A particle in a wavy disc with the harmonics 3, 5 and 6

A hard wall follows (1.5ρ cos t, ρ sin t), with ρ = 1 + 0.1 cos 3t + 0.05 cos 5t − 0.02 cos 6t. Bound the lowest eigenvalue λ of the continuum −∇² inside.

Bounds, including those on the sums u and v, are rounded outwards (lower ones down, upper ones up). Percentages come from the printed bounds.

The area is 1.509675π, so Faber–Krahn gives λ ≥ 3.830. In polar coordinates, these two sums solve −∇²ψ = k²ψ exactly, for k = 2.03 and 2.12:

u = J₀(2.03r) − 0.14 J₁(2.03r) cos θ + 0.53 J₂(2.03r) cos 2θ + 0.21 J₃(2.03r) cos 3θ + 0.38 J₄(2.03r) cos 4θ + 2.6 J₅(2.03r) cos 5θ − 7 J₆(2.03r) cos 6θ
v = J₀(2.12r) − 0.1 J₁(2.12r) cos θ + 0.43 J₂(2.12r) cos 2θ + 0.3 J₃(2.12r) cos 3θ + 0.23 J₄(2.12r) cos 4θ + 2.1 J₅(2.12r) cos 5θ − 5.3 J₆(2.12r) cos 6θ

Along the part of the wall that symmetry doesn't repeat, with each term rounded to three decimals and left out if that gives zero:

t | r, θ | u on the wall | v on the wall
0° | 1.695, 0.0° | −0.371 − 0.023 + 0.247 + 0.080 + 0.074 + 0.196 − 0.163 = 0.040 | −0.391 − 0.010 + 0.192 + 0.119 + 0.050 + 0.187 − 0.154 = −0.007
15° | 1.595, 10.1° | −0.330 − 0.034 + 0.240 + 0.063 + 0.048 + 0.097 − 0.058 = 0.026 | −0.361 − 0.018 + 0.190 + 0.096 + 0.033 + 0.094 − 0.055 = −0.021
30° | 1.360, 21.1° | −0.168 − 0.055 + 0.187 + 0.025 + 0.004 − 0.021 + 0.030 = 0.002 | −0.218 − 0.036 + 0.154 + 0.039 + 0.003 − 0.020 + 0.029 = −0.049
45° | 1.140, 33.7° | 0.048 − 0.063 + 0.085 − 0.007 − 0.015 − 0.035 + 0.018 = 0.031 | −0.006 − 0.043 + 0.072 − 0.012 − 0.011 − 0.034 + 0.017 = −0.017
60° | 1.037, 49.1° | 0.164 − 0.052 − 0.028 − 0.026 − 0.015 − 0.010 − 0.005 = 0.028 | 0.111 − 0.036 − 0.024 − 0.041 − 0.010 − 0.009 − 0.005 = −0.014
75° | 1.018, 68.1° | 0.186 − 0.030 − 0.141 − 0.027 + 0.001 + 0.020 − 0.007 = 0.002 | 0.134 − 0.021 − 0.120 − 0.042 + 0.020 − 0.006 = −0.035
90° | 1.020, 90.0° | 0.183 − 0.195 + 0.015 + 0.010 = 0.013 | 0.131 − 0.167 + 0.010 + 0.010 = −0.016
105° | 1.064, 111.9° | 0.132 + 0.029 − 0.148 + 0.030 + 0.001 − 0.025 − 0.009 = 0.010 | 0.079 + 0.020 − 0.126 + 0.047 + 0.001 − 0.024 − 0.008 = −0.011
120° | 1.209, 130.9° | −0.025 + 0.047 − 0.033 + 0.037 − 0.025 + 0.019 − 0.011 = 0.009 | −0.079 + 0.031 − 0.028 + 0.058 − 0.018 + 0.019 − 0.011 = −0.028
135° | 1.410, 146.3° | −0.210 + 0.045 + 0.098 + 0.011 − 0.031 + 0.090 + 0.057 = 0.060 | −0.256 + 0.029 + 0.080 + 0.018 − 0.021 + 0.087 + 0.055 = −0.008
150° | 1.480, 158.9° | −0.262 + 0.044 + 0.191 − 0.029 + 0.005 + 0.030 + 0.048 = 0.027 | −0.303 + 0.027 + 0.155 − 0.045 + 0.004 + 0.029 + 0.045 = −0.088
165° | 1.349, 169.9° | −0.159 + 0.059 + 0.235 − 0.047 + 0.029 − 0.048 − 0.024 = 0.045 | −0.209 + 0.038 + 0.194 − 0.073 + 0.020 − 0.047 − 0.023 = −0.100
180° | 1.245, 180.0° | −0.062 + 0.069 + 0.238 − 0.047 + 0.029 − 0.053 − 0.031 = 0.143 | −0.115 + 0.046 + 0.199 − 0.073 + 0.020 − 0.052 − 0.030 = −0.005

A fine grid with a bound on the second derivative proves u ≥ 0.0015 and v ≤ −0.0045 on the whole wall. As v(0) = 1, a nodal domain of v lies inside, so λ ≤ 2.12² = 4.4944. If u were negative somewhere inside, that nodal domain would have the level 2.03², and so by Faber–Krahn an area of at least 1.403π. For r ≤ 0.35, |Jₘ(x)| ≤ (x/2)ᵐ/m! gives u ≥ J₀(0.7105) − 0.086 > 0. The remaining area 1.387175π is too small. So u is positive, and by Barta λ ≥ 2.03² = 4.1209. Linear programs for the coefficients, which must leave a margin for the gaps in the grid, give:

highest order | lower | upper | gap/upper | time
0 | 2.01 | 5.60 | 64% | 0.2 s
1 | 2.29 | 5.56 | 59% | 0.3 s
2 | 3.69 | 4.88 | 24% | 0.3 s
4 | 3.83 | 4.69 | 18% | 0.6 s
7 | 4.15 | 4.42 | 6.1% | 0.8 s
11 | 4.23 | 4.36 | 3.0% | 1.0 s
17 | 4.264 | 4.329 | 1.5% | 2.0 s

The best lower bound, 4.264, beats Faber–Krahn by 11%.